A one-dimensional cluster A₂BC with contact forces

The real line holds two bosons A of mass 3, one particle B of mass 5 and one particle C of mass 3. H = Σpᵢ²/2mᵢ + Σgᵢⱼδ(xᵢ − xⱼ) over six pairs (ħ = 1), where g(AA) = −1, g(AB) = 0, g(AC) = −3 and g(BC) = −4. Is A₂BC stable, and where is the bottom E of its spectrum?

Decimal bounds, including those on the margin of stability, are rounded outwards (lower ones down, upper ones up). Percentages come from the printed bounds.

A pair of reduced mass μ has the cusp exp(−κ|x|), with κ = −μg: κ(AA) = 1 × 3/2 = 3/2, κ(AB) = 0 × 15/8 = 0, κ(AC) = 3 × 3/2 = 9/2 and κ(BC) = 4 × 15/8 = 15/2. So A₂ is bound at −½ × 3/2 × 1 = −3/4, AC is bound at −½ × 9/2 × 3 = −27/4 and BC is bound at −½ × 15/2 × 4 = −15.

Hall–Post: the internal kinetic energy is the sum of the pairs' relative ones with weights (mᵢ + mⱼ)/14, and each weight divides that pair's energy. That gives E ≥ −(3/4)/(3/7) − 2 × (27/4)/(3/7) − 15/(4/7) = −119/2 = −59.5000.

Barta: E is at least the least Hψ/ψ of any positive ψ. The product ψ of the six cusps cancels every δ, and decays in each gap at the rate a = Σκ of the pairs spanning it. With vᵢ = −∂ᵢ ln ψ/mᵢ, the six orderings up to reflection have
ordering | a | v | Hψ/ψ = −Σ½mv² | probability
AABC | 6, 9, 33/2 | −2, −1, −3/2, 11/2 | −6 − 3/2 − 45/8 − 363/8 = −117/2 | 10/77
AACB | 6, 9, 15/2 | −2, −1, 1/2, 3/2 | −6 − 3/2 − 3/8 − 45/8 = −27/2 | 2/7
ABAC | 6, 27/2, 33/2 | −2, −3/2, −1, 11/2 | −6 − 45/8 − 3/2 − 363/8 = −117/2 | 20/231
ABCA | 6, 27/2, 6 | −2, −3/2, 5/2, 2 | −6 − 45/8 − 75/8 − 6 = −27 | 5/21
ACAB | 6, 27/2, 15/2 | −2, −5/2, 2, 3/2 | −6 − 75/8 − 6 − 45/8 = −27 | 4/21
BAAC | 15/2, 27/2, 33/2 | −3/2, −2, −1, 11/2 | −45/8 − 6 − 3/2 − 363/8 = −117/2 | 16/231
The least value, in AABC, ABAC and BAAC, proves E ≥ −117/2 = −58.5000. The probabilities go as 1/Πa, and averaging gives E ≤ −225/7 ≤ −32.1428.

The v need not be a gradient. Squaring ∂ᵢ + mᵢvᵢ proves E ≥ −max Σ½mv² whenever the separation speeds of two neighbours, before and after their exchange, add up to at least −2g: 2 for AA, 0 for AB, 6 for AC and 8 for BC. The optimum rounds to this, with v reversed and negated in mirror images.
ordering | v | Σ½mv²
AABC | −1.82, −0.82, −0.98, 4.27 | 35.72755
AACB | −2.8, −1.8, 0.01, 2.76 | 35.66415
ABAC | −1.54, −1.09, −0.93, 4.31 | 35.68915
ABCA | −2.18, −1.8, 2.2, 2.96 | 35.631
ACAB | −3.11, −2.03, 2.16, 1.78 | 35.6089
BAAC | −1.19, −1.64, −0.64, 4.28 | 35.66665
In ABCA, for instance, AB has 0.38 − 0.38 = 0 with BACA, BC has 4 + 4 = 8 with ACBA and CA has 0.76 + 5.24 = 6 with ABAC. Hence E ≥ −35.72755.

For an upper bound, let the rate in a gap depend freely on the two groups that it separates: a = 7.2 for A–ABC, 9.9 for B–A₂C, 14.4 for C–A₂B, 10.7 for A₂–BC and 14.1 for AB–AC.
ordering | probability, rounded to sum to 1 | v | Σ½mv² | contacts Σga
AABC | 0.1566 | −2.4, −7/6, −0.74, 4.8 | 46.61 | −7.2 − 57.6 = −64.8
AACB | 0.2278 | −2.4, −7/6, 4/15, 1.98 | 20.59 | −7.2 − 32.1 − 39.6 = −78.9
ABAC | 0.1188 | −2.4, −1.38, −0.1, 4.8 | 47.98 | −43.2
ABCA | 0.2376 | −2.4, −1.38, 2.3, 2.4 | 29.98 | −56.4 − 21.6 = −78
ACAB | 0.1728 | −2.4, −2.3, 1.4, 1.98 | 29.32 | −21.6 − 42.3 = −63.9
BAAC | 0.0864 | −1.98, −1.4, −0.1, 4.8 | 47.32 | −14.1 − 43.2 = −57.3
The unrounded entries give E ≤ −33.8120, and sums of 3, 8 and 24 such functions, with identical particles told apart and then symmetrized, give −34.0814, −34.3454 and −34.4121 (1.3 s).

Against E ≤ −34.4121, relative gaps are 73% for Hall–Post, 70% for Barta and 3.6% for the unrounded v, whose bound is −35.6643 (10 ms). Uncertified, the optimum's multipliers (and the trial state) give probability 0.215 (0.236) to ABCA, 0.176 (0.208) to AACB and 0.189 (0.167) to AABC, the trial state's three likeliest orderings, while ⟨δ⟩ is 3.76 (3.93) for AA, 3.59 (4.04) for AB, 5.81 (5.51) for AC and 8.18 (7.97) for BC.

The same bound on the fragments gives thresholds of at least −23.5274 for A + ABC, at least −17.4587 for B + A₂C, −63/4 for A₂ + BC, −27/4 for AB + AC and at least −0.7501 for C + A₂B. So A₂BC is stable, by at least 10.8847, or about 32% of |E|.